Relaxation rate of a birth–death process with saturable gain

A count n = 0, 1, 2, … rises by one at rate b(n) = 2n²/(n² + 36) + 6(n + 1)/(n + 2) (cooperative self-activation + saturable gain) and falls by one at rate d(n) = 3n (decay). Bound the generator's gap Δ, with no cut-off on n.

Bounds are rounded outwards (lower ones down, upper ones up), and the constant B in Hardy's inequality is rounded up. Percentages come from the printed bounds.

For any observable f, the differences f(n+1) − f(n) decay under a tridiagonal matrix whose row n is −d(n), a(n) = b(n) + d(n+1), −b(n+1). Constants drop out, so its lowest level is Δ. A positive trial vector with successive ratios v(n) gives Chen's Barta-type bound Δ ≥ inf κ(n), κ = a(n) − d(n)/v(n−1) − b(n+1)v(n).
With v = 1, κ = (3n⁶ + 21n⁵ + 261n⁴ + 1191n³ + 5160n² + 19620n + 15552)/[(n + 2)(n + 3)(n² + 36)(n² + 2n + 37)], and runs 72/37, 2.35, 2.5, 168/65, 2.65, 2.71, …. Its least value is at n = 0, so Δ ≥ 72/37.

From π(n+1)/π(n) = b(n)/d(n+1), the equilibrium π runs 0.306, 0.306, 0.207, 0.108, 0.047, 0.018, 0.0058, …, with median 1. Hardy's inequality gives Δ ≥ 1/(4B), where B is the largest product of a tail's probability and the resistance Σ1/(πb) between it and the median. From the unrounded π, the largest on each side are 1/b(0) = 1/3 for n = 0 and 0.181 × 1.83 for n ≥ 3. So Δ ≥ 1/(4 × 0.334) ≥ 0.748.

To force κ ≥ x, take p(n) = b(n+1)v(n) from the pivots p(n) = a(n) − x − b(n)d(n)/p(n−1). Long values of b, d and a are shown to five digits, but used unrounded:
n | b | d | a | p at x = 2.33, rounded down | at 2.35, up
0 | 3 | 0 | 6 | 3.67 | 3.65
1 | 150/37 | 3 | 372/37 | 4.41 | 4.38
2 | 4.7 | 6 | 13.7 | 4.97 | 4.92
3 | 5.2 | 9 | 17.2 | 5.45 | 5.34
4 | 73/13 | 12 | 268/13 | 5.92 | 5.65
5 | 2546/427 | 15 | 23.963 | 6.52 | 5.79
6 | 6.25 | 18 | 27.25 | – | 5.47
7 | 1654/255 | 21 | 7774/255 | – | 3.24
8 | 6.68 | 24 | 33.68 | – | −18.1
As p(5) ≥ b(6), continue with v = 1. Then κ(6 + j) − 2.33 ≥ (67j⁶ + 2881j⁵ + 55613j⁴ + 601475j³ + 3754332j² + 12908952j + 19111680)/[100(j + 8)(j + 9)(j² + 14j + 85)(j² + 12j + 72)] ≥ 0, so Δ ≥ 2.33. The pivot −18.1 shows that a finite block has a level at or below 2.35, so Δ ≤ 2.35.

The same two tests, with x optimized:
pivots kept | tail v | Δ ≥ | Δ ≤ | width over the best upper bound | seconds
2 | 1 | 2.17 | 4.00 | 78% | 0.3
4 | 1 | 2.310 | 2.72 | 18% | 0.3
6 | 1 | 2.3369 | 2.407 | 3.0% | 0.3
7 | 1 | 2.3395 | 2.365 | 1.1% | 0.3
9 | 1 | 2.34064 | 2.3429 | 0.097% | 0.3
11 | 1 | 2.34071 | 2.34085 | 0.0060% | 0.3
13 | 1 | 2.34071 | 2.34073 | <0.001% | 0.3

So 2.34071 ≤ Δ ≤ 2.34073, a width of under 0.001% of the upper bound. Hardy reaches 32% of that bound, and v = 1 reaches 83%. The test function n has ⟨b⟩/Var n ≈ 4.11/1.75, about 1.00 times that bound (uncertified).